The one-dimensional soft-Coulomb model of [Be–He]²⁺

Four electrons on a continuous line repel by w(r) = 1/√(r² + 0.5625), in atomic units. Fixed nuclei of charges 4 and 2 at x = −2.5 and 2.5 attract each with v(x) = −4/√((x + 2.5)² + 0.5625) − 2/√((x − 2.5)² + 0.5625). E is the lowest singlet, and E′ the lowest triplet. Nuclear repulsion is not included.

Bounds, including those on v, orbital energies and Onsager's cost, are rounded outwards (lower ones down, upper ones up). Gaps and the percentage recovered come from the printed numbers.

Cutting the line at ±11 with Neumann conditions can only lower E, and v ≥ −0.617 outside. With one, two, three or four electrons out there, their repulsion dropped and the rest bounded as below, the energy is at least −10.372 − 0.617 = −10.989, −8.068 − 2 × 0.617 = −9.302, −4.554 − 3 × 0.617 = −6.405 or −4 × 0.617 = −2.468. So a lower bound for |x| < 11 holds on the whole line, up to −10.989.

At the nuclei, v(−2.5) = −16/3 − 2/√25.5625 = −5.729 and v(2.5) = −4/√25.5625 − 8/3 = −3.458. Inside the cuts, orbitals 1 to 7 have energies of at least −4.554, −2.849, −2.720, −2.068, −1.704, −1.352, −1.070. Dropping w gives E ≥ −2 × 4.554 − 2 × 2.849 = −14.806.

Onsager: w is positive definite, so the four electrons with countercharges 2 and 1.1 at −2.5 and 2.5 have energy ≥ 0, self-terms included. In place of their repulsion, v becomes −2/√((x + 2.5)² + 0.5625) − 0.9/√((x − 2.5)² + 0.5625), at a cost of ½(4 + 2² + 1.1²)w(0) + 2.2w(5) ≤ 6.576. The new levels inside the cuts give E ≥ −2 × 2.085 − 2 × 1.200 − 6.576 = −13.146, recovering 54% of w's effect (about 3.05).

A preliminary trial state gives E ≤ −11.74. Bazley's inequality w ≥ P[P(w + c)⁻¹P]⁻¹P − c holds for any projection P and shift c > 0. If P keeps the orbital products with energy under the cutoff −11.74 + 6c, all others stay at or above −11.74, and a finite matrix gives the bound. Projected singly, the pairs in the orbitals (1,1,2,2), even or odd under exchange, would trade means for harmonic means:
pair | number | ⟨w⟩ | 1/⟨1/(w + 0.1)⟩ − 0.1
(1,1) even | 1 | 1.056 | 0.994
(1,2) odd | 3 | 0.795 − 0.114 ≈ 0.681 | 0.605
(1,2) even | 1 | 0.795 + 0.114 ≈ 0.909 | 0.777
(2,2) even | 1 | 0.740 | 0.579
First order is about −14.806 + 1.056 + 3 × 0.681 + 0.909 + 0.740 ≈ −10.058. The cutoff −11.14 keeps 73 singlets and gives −11.798. The best trial state's main configurations in the first eight orbitals have these uncertified weights.
orbitals | energy | in that matrix's lowest state | in the best trial state
(1,1,3,3) | −2 × 4.554 − 2 × 2.720 = −14.548 | 0.7661 | 0.7419
(1,1,2,3) | −2 × 4.554 − 2.849 − 2.720 = −14.677 | 0.1957 | 0.2114
(1,1,3,6) | −2 × 4.554 − 2.720 − 1.352 = −13.180 | 0.0109 | 0.0125
(1,1,2,2) | −2 × 4.554 − 2 × 2.849 = −14.806 | 0.0075 | 0.0084
(1,1,3,7) | −2 × 4.554 − 2.720 − 1.070 = −12.898 | 0.0038 | 0.0044
(1,1,4,5) | −2 × 4.554 − 2.068 − 1.704 = −12.880 | 0.0024 | 0.0027
(1,1,5,5) | −2 × 4.554 − 2 × 1.704 = −12.516 | 0.0018 | 0.0023
all others | – | 0.0118 | 0.0164

Rayleigh–Ritz with walls at ±11 gives upper bounds, and gaps are relative to w's effect, 3.05.
c | cutoff | Neumann states | lower | upper | gap | time
0.1 | −11.14 | 73 | −11.798 | −11.743 | 1.8% | 70 ms
0.3 | −9.94 | 190 | −11.774 | −11.751 | 0.75% | 0.12 s
0.7 | −7.54 | 869 | −11.7601 | −11.7541 | 0.20% | 0.52 s
At the fixed cutoff −9.94, c = 0.015 gives −11.784, c = 0.15 gives −11.778, c = 0.3 gives −11.774 and c = 0.33 gives only the omitted states' −9.94 − 6 × 0.33 = −11.92. Altogether −11.7601 ≤ E ≤ −11.7541.

The same method encloses the other state.
state | bound without w (inside the cuts) | main orbitals and weight | lower | upper | minus E
lowest triplet | −14.677 | (1,1,2,3), 89% | −11.5700 | −11.5635 | [0.1841, 0.1966]

Moving the two nuclei gives:
distance | nuclear repulsion | that plus E | E′ − E
4 | 8w(4) = 1.9657 | [−10.222, −10.211] | [0.251, 0.274]
4.5 | 8w(4.5) = 1.7536 | [−10.199, −10.188] | [0.209, 0.232]
5 | 8w(5) = 1.582298 | [−10.1779, −10.1718] | [0.1841, 0.1966]
5.5 | 8w(5.5) = 1.4412 | [−10.170, −10.158] | [0.157, 0.181]
6.5 | 8w(6.5) = 1.2227 | [−10.158, −10.145] | [0.115, 0.153]